Ground state of 5 particles with the Yukawa repulsion exp(−r)/r on a cone

5 identical classical particles lie on the cone z = 2ρ, ρ ≤ 1 (ρ is the distance from the z axis). Each of the 10 pairs adds v = exp(−r)/r, with r the straight-line distance. Enclose the lowest energy E₀ over all configurations.

Bounds, including the cost of any other n, are rounded outwards (lower ones down, upper ones up). Gaps come from the printed bounds.

The tangent in r² at r = 1.98 gives v ≥ 0.17363 − 0.026503r² (rounded outwards). All points lie in a ball of squared radius 1.5625, so Σ_pairs r² ≤ 39.0625, and E₀ ≥ 0.701. A regular 5-gon at ρ = 1 has the distances 1.176, 1.902. Unrounded, they give v = 0.26255, 0.078467, so E₀ ≤ 1.706.

The best of 600 numerical descents (point group C4v), with its particles grouped by place on the meridian, and with distances and energies from the unrounded positions:
particles | ρ | z | azimuths φ (°) | nearest r | Σv within
1 | 0 | 0 | – | 2.236 | 0
4 | 1 | 2 | 0 90 180 270 | 1.414 | 0.8229732
Pairs between rows add 0.1911890. The total, verified and rounded up, gives E₀ ≤ 1.014163.

Let K(x, x′) = Σ_m K_m(s, s′) cos m(φ − φ′), s being the place on the meridian. If each K_m is a positive semidefinite form in a few functions of s, then Σ_ij K, with i = j included, is a sum of squares. Subtracting it and sharing the one-body terms among the pairs gives E₀ ≥ 10 min [v − 2K(x, x′) + W(x) + W(x′)] with W = −K(x, x)/4. With functions adapted to the trial configuration above, a semidefinite program picks K at sampled positions, and the minimum is then bounded rigorously on small cells that cover all positions. Its dual, the relaxed optimum, is a pair distribution that no configuration need have. The table gives its (uncertified) particle count and mean z in zones cut midway between the rows above. Gaps are relative to 5a|v′(a)| = 2.09, with a = 1.41 the median nearest distance.
functions for m = 0, 1, … | relaxed optimum | lower bound | gap | seconds
3 1 | 1 at ≈0, 4 at 2 | 0.908 | 5.1% | 6.6
4 1 1 | 1 at ≈0, 4 at 2 | 1.014127 | 0.0017% | 7.4

A harmonic costs nothing on a thin ring where its own sum vanishes. On the trial's largest row, the unrounded angles give Σ_ij cos m(φ − φ′) = 0 for m = 1 to 2. Most of the best kernel's gap of 3.6×10⁻⁵ is lost in passing from sampled positions to whole cells.

The number n of particles with z < 1 is 1 in the trial and 1 in the best kernel's relaxed optimum. Once n is fixed, pairs with two, one or no particles there can have separate minima. For n = 1 a new kernel gives 4 × 0.06447881 + 6 × 0.126037764 ≥ 1.014141. One more kernel is made for n = 0 and one for n = 2 to 5 together (15 s in all), and each n takes the best bound from any kernel, the earlier ones included:
n | E, at least
0 | 1.411538
1 | 1.014141
2 | 1.185130
3 | 1.534180
4 to 5 | 1.881698
Every ground state thus has n = 1, and any other n costs at least 0.17 more. In all, 1.014141 ≤ E₀ ≤ 1.014163, a gap of 0.0011% against the tangent's 15%.